The vorticity at which a superconducting disc nucleates in a non-uniform field

The linearized Ginzburg–Landau operator H = (−i∇ − A)² − 16r² acts on the continuum disc r < 1, with ∂ψ/∂r = 0 at r = 1. The field is B = −4 + 12r², plus a line of 0.5 flux quanta at the centre, where ψ vanishes, so A_φ = 0.5/r − 2r + 3r³. Which angular factor e^(imφ) has the lowest level E, and what is E?

Bounds are rounded outwards (lower ones down, upper ones up). Gaps come from the printed numbers.

The enclosed flux is Φ = 0.5 − 2r² + 3r⁴ quanta, and sector m has the potential (m − Φ)²/r² − 16r². Since 1/6 ≤ Φ ≤ 1.5, any m < 0 or m > 2 has a higher potential everywhere than the nearer of those two, and can't be lowest. Put x = r² and write the radial function as r^|m − 0.5| f(x). For f > 0 obeying the boundary conditions, a sector's lowest level lies within the range of Hf/f (Barta). When its numerator and denominator are expanded in x^j(1 − x)^(n − j), with n the larger degree, Hf/f is a weighted mean of the ratios of their coefficients. Numerical solutions suggest separating the sectors at −8.18.

m = 0: Hf = −4x f″ − 6f′ − (2 + 9x + 12x² − 9x³)f, with f′(1) = −(1/4)f(1).
  f = 41 + 43x − 5x² − 23x³ − 3x⁴ + 9x⁵ − 2x⁶, f′ = 43 − 10x − 69x² − 12x³ + 45x⁴ − 12x⁵,
  Hf/f = (−340 − 355x + 97x² + 160x³ − 330x⁴ + 552x⁵ − 248x⁶ − 117x⁷ + 105x⁸ − 18x⁹)/(41 + 43x − 5x² − 23x³ − 3x⁴ + 9x⁵ − 2x⁶).
The ratios are −340/41 ≈ −8.29, −3415/412 ≈ −8.29, −14983/1815 ≈ −8.26, −37661/4590 ≈ −8.21, −60053/7328 ≈ −8.20, −62993/7650 ≈ −8.23, −43185/5221 ≈ −8.27, −18592/2248 ≈ −8.27, −4576/555 ≈ −8.25, −494/60 ≈ −8.23, all below −8.18.

m = 1: Hf = −4x f″ − 6f′ + (2 − 15x − 12x² + 9x³)f, with f′(1) = −(1/4)f(1).
  f = 23 + 39x + x² − 15x³ − 16x⁴ + 15x⁵ − 3x⁶, f′ = 39 + 2x − 45x² − 64x³ + 75x⁴ − 18x⁵,
  Hf/f = (−188 − 287x − 229x² + 846x³ − 1118x⁴ + 927x⁵ − 174x⁶ − 279x⁷ + 171x⁸ − 27x⁹)/(23 + 39x + x² − 15x³ − 16x⁴ + 15x⁵ − 3x⁶).
The ratios are −188/23 ≈ −8.174, −1979/246 ≈ −8.045, −9293/1141 ≈ −8.145, −24585/3016 ≈ −8.152, −40611/4997 ≈ −8.127, −43766/5373 ≈ −8.146, −30605/3748 ≈ −8.166, −13342/1637 ≈ −8.150, −3306/407 ≈ −8.123, −358/44 ≈ −8.136, all above −8.18.

m = 2: Hf = −4x f″ − 10f′ + (6 − 21x − 12x² + 9x³)f, with f′(1) = −(3/4)f(1).
  f = 5 + x − 2x², f′ = 1 − 4x,
  Hf/f = (20 − 43x − 93x² + 75x³ + 33x⁴ − 18x⁵)/(5 + x − 2x²).
The ratios are 20/5 ≈ 4.00, 57/26 ≈ 2.19, −65/52 ≈ −1.25, −262/50 ≈ −5.24, −168/23 ≈ −7.30, −26/4 ≈ −6.50, all above −8.18.

So the ground state has m = 0. Polynomials fitted to flatten Hf/f about the numerical energies, checked exactly, for it and for m = 1, which lies about 0.105 higher:
degree | E ≥ | E ≤ | m = 1 level ≥ | ≤ | E's gap/splitting | seconds
3 | −8.8 | −7.6 | −8.8 | −7.1 | 11 | 0.01
4 | −8.30 | −8.18 | −8.26 | −8.01 | 1.1 | 0.02
6 | −8.2461 | −8.2430 | −8.1433 | −8.1361 | 0.030 | 0.02
8 | −8.244531 | −8.244473 | −8.13977 | −8.13963 | 5.5e-4 | 0.03
11 | −8.244501927 | −8.244501834 | −8.13969785 | −8.13969770 | 8.9e-7 | 0.05

The candidate sectors' lowest levels are about −8.245 (m = 0), −8.140 (m = 1) and −4.688 (m = 2). The commutator bound H ≥ B − 16r² would claim −8, which is false here: it omits a boundary term.

The lowest sector as B is scaled, with the flux line fixed:
factor | m | lower | upper
0.3 | 0 | −8.4215 | −8.4214
0.55 | 0 | −8.3844 | −8.3843
0.85 | 0 | −8.3016 | −8.3015
1 | 0 | −8.2446 | −8.2445
1.1 | 0 | −8.2008 | −8.2007